Ground-state positivity for a cluster–Ising model on a pentagon

Each site has a spin ½ with Pauli matrices X, Y, Z, and a string is a product of these. Without a trial state, bound ⟨O⟩ from below in every ground state, for
  H = −2X₁Z₂Z₅ − 2Z₁X₂Z₃ − 2Z₂X₃Z₄ − 2Z₃X₄Z₅ − 2Z₁Z₄X₅ + Z₁Z₂ + Z₁Z₅ + Z₂Z₃ + Z₃Z₄ + Z₄Z₅
    O = Z₁X₂Z₃

Lower bounds are rounded down. Percentages come from the rounded numbers as printed.

No operator A can lower a ground state's energy E₀, so ⟨A†[H, A]⟩ = ⟨A†(H − E₀)A⟩ ≥ 0. Write Re for the Hermitian part. Squares have nonnegative means in any state. Take
  A₁ = 4Z₂ − 3iZ₁Y₂Z₃
    [H, A₁] = 16iZ₁Y₂Z₃ − 12Z₂ − 6X₂Z₃ − 6Z₁X₂
    Re(A₁†[H, A₁]) = −96 + 100Z₁X₂Z₃ − 18Z₁Z₂ − 18Z₂Z₃
  A₂ = 3 − 2Z₁X₂Z₃ + Z₁Z₂ + Z₂Z₃
    A₂² = 15 − 12Z₁X₂Z₃ + 6Z₁Z₂ + 6Z₂Z₃ + 2Z₁Z₃
Let W = Re(A₁†[H, A₁]) + 3A₂², and compare it with O term by term:
operator | coefficient in W | in 64·O
Z₁X₂Z₃ | 100 + 3·(−12) = 64 | 64
Z₁Z₂ | −18 + 3·6 = 0 | 0
Z₂Z₃ | −18 + 3·6 = 0 | 0
Z₁Z₃ | 3·2 = 6 | 0
1 | −96 + 3·15 = −51 | 0
So 64·O = W + 51 − 6Z₁Z₃. As ⟨W⟩ ≥ 0 and no string's mean exceeds 1 in size, ⟨O⟩ ≥ (51 − 6)/64 = 45/64 ≥ 0.7031.

Numerically (uncertified) the mean is 0.940, of which the bound proves 75%.